Ten spin-polarized electrons on Haldane's sphere at 2l = 28 with V₁ and V₃ repulsion

N = 10 spin-polarized electrons share the 29 orbitals of one Landau level on a sphere, a finite shell with l = 14. That is one flux quantum above the value 2l = (5/2) N + 2 of the conjugate Read–Rezayi ν = 2/5 state. With n_m the number of pairs of angular momentum 2l − m (m odd), and Haldane's pseudopotentials V_m as coefficients,
H = n₁ + 0.1 n₃.
Bound the ground-state energy E.

Bounds are rounded outwards (lower ones down, upper ones up), and the certificate's constant down. Gaps come from the printed numbers.

The 14 numbers n_m ≥ 0 sum to 45. Spread evenly over the pair states they give 6.66, the mean energy of all 2.0×10⁷ states. The occupations 10000011110000000001111000001 of the L_z orbitals give E ≤ 3.01. An unrestricted determinant (0.1 s) gives E ≤ 2.22. The best vector in 360,002 occupation states (21 s) gives E ≤ 0.94. Gaps to the best upper bound are given as shares of the 5.72 gained below that mean.

Minimizing ⟨H⟩ over mean n_m, under conditions that every state obeys, bounds E from below. The rank-k density multipole has the square G_k = 10 + 2 Σ R_k(m) n_m ≥ 0, where the 6j symbol in R_k(m) = 29(−1)^m{14 14 28−m; 14 14 k} makes it a polynomial in x = (28 − m)(29 − m)/420 − 1: R₁ = x, R₂ = (420 x² + x − 140)/279.
The G_k with k ≤ 2 leave the bound at the trivial 0.
With G₁, …, G₃ alone, the minimum 0.16 has n₃ ≈ 1.65, n₅ ≈ 23.44, n₁₅ ≈ 3.23 and n₁₇ ≈ 16.68, where R₃ ≈ −0.412, −0.401, 0.399, 0.227 and G₁ = G₂ = G₃ = 0. Dually, with rounded multipliers, every V_m ≥ 0.0591 + 0.1843 R₁ + 0.1924 R₂ + 0.1231 R₃, and Σ R_k n_m ≥ −5, so E ≥ 45·0.0591 − 5·0.4998 ≥ 0.16.
With G₁, …, G₄ alone, the minimum 0.30 has n₃ ≈ 3.08, n₅ ≈ 20.80, n₁₅ ≈ 17.43, n₁₇ ≈ 1.03 and n₂₇ ≈ 2.65, where R₄ ≈ −0.376, 0.031, −0.378, −0.426, 0.952 and G₁ = G₂ = G₃ = G₄ = 0. Dually, again with rounded multipliers, every V_m ≥ 0.0779 + 0.2066 R₁ + 0.2364 R₂ + 0.1524 R₃ + 0.0448 R₄, so E ≥ 45·0.0779 − 5·0.6402 ≥ 0.30.
With G₁, …, G₈ alone, the minimum 0.33 has n₃ ≈ 3.31, n₅ ≈ 20.27, n₁₃ ≈ 5.40, n₁₅ ≈ 9.47, n₁₉ ≈ 4.13, n₂₁ ≈ 1.17 and n₂₇ ≈ 1.24, where R₈ ≈ 0.211, −0.300, −0.265, 0.087, 0.087, −0.334, 0.829 and G₁ = G₂ = G₃ = G₄ = G₇ = G₈ = 0.
Each row gives the bound, and the multipole that its minimum violates most, both from unrounded n_m.
conditions | E ≥ | gap | worst multipole | time
G_k, k ≤ 2 | 0.00 | 16% | G₃ = −26 | <1 ms
G_k, k ≤ 3 | 0.16 | 14% | G₁₅ = −12 | <1 ms
G_k, k ≤ 4 | 0.30 | 11% | G₇ = −10 | <1 ms
G_k, k ≤ 5 | 0.30 | 11% | G₇ = −10 | <1 ms
G_k, k ≤ 6 | 0.30 | 11% | G₇ = −10 | 1 ms
G_k, k ≤ 8 | 0.33 | 11% | G₁₄ = −3.7 | 2 ms
G_k, k ≤ 10 | 0.33 | 11% | G₁₄ = −3.7 | 4 ms
G_k, k ≤ 12 | 0.33 | 11% | G₁₄ = −3.7 | 5 ms
G_k, k ≤ 16 | 0.36 | 10% | all ≥ 0 | 5 ms

A rounded certificate for the full linear program subtracts
0.081 G₁ + 0.078 G₂ + 0.046 G₃ + 0.008 G₄ + 0.006 G₇ + 0.013 G₁₄ + 0.015 G₁₅ + 0.017 G₁₆
from H, leaving the constant −2.6400 and pair energies ≥ 0.0660. So E ≥ 45·0.0660 − 2.6400 ≥ 0.33. The best trial state's excess of 0.61 over that sits, by unrounded values, in G₁₆ (16%), G₃ (15%), G₇ (13%), G₁₅ (13%), G₁₄ (11%) and G₄ (8%), with the other 24% in smaller terms. The unrounded certificate, which isn't printed, proves the stronger 0.36.

For cubic O, O†O + OO† has no three-body part, so it constrains the n_m too. Its positivity for O = a†a†a† (T1: 37 blocks up to 5×5, 40 ms) leaves the bound as it is. Adding O = a†a†a (T2: 41 blocks up to 14×14, 0.1 s) gives 0.77 (gap 3.0%). In all, 0.77 ≤ E ≤ 0.94, with the lower bound from the run with T2, whose own certificate isn't printed.

The mean n_m for m ≤ 19 at each optimum, and the structure factor from all the unrounded n_m (uncertified):
m | x | spread evenly | linear program | + T1, T2 | best trial
1 | 0.80 | 6.10 | 0 | 0.00 | 0.02
3 | 0.55 | 5.65 | 3.64 | 7.70 | 9.18
5 | 0.31 | 5.21 | 18.93 | 9.72 | 6.83
7 | 0.10 | 4.77 | 1.54 | 4.41 | 4.60
9 | −0.10 | 4.32 | 0 | 2.69 | 3.98
11 | −0.27 | 3.88 | 0.21 | 2.85 | 3.88
13 | −0.43 | 3.44 | 2.98 | 4.13 | 3.78
15 | −0.57 | 2.99 | 10.72 | 3.60 | 3.43
17 | −0.69 | 2.55 | 2.46 | 3.83 | 2.87
19 | −0.79 | 2.11 | 1.43 | 2.30 | 2.28
G_k/10 for k = 1, …, 12, linear program: 0, 0, 0, 0, 2.47, 2.46, 0, 0.04, 1.26, 0.78, 2.03, 1.41.
+ T1, T2: 0.00, 0.04, 0.14, 0.42, 1.68, 1.64, 1.04, 0.90, 0.90, 0.94, 0.85, 0.69.
Best trial: 0.01, 0.05, 0.20, 0.58, 1.26, 1.54, 1.35, 1.12, 0.91, 0.74, 0.62, 0.54.

Adding ⟨H⟩ ≤ 0.94 and extremizing each quantity proves that every ground state has ⟨n₁⟩ ≤ 0.24, 7.01 ≤ ⟨n₃⟩ ≤ 9.40, 7.33 ≤ ⟨G₆⟩ ≤ 29.96 and G₁ ≤ 1.98. As L(L + 1) = 210 G₁, its angular momentum is L ≤ 19, out of a possible 95.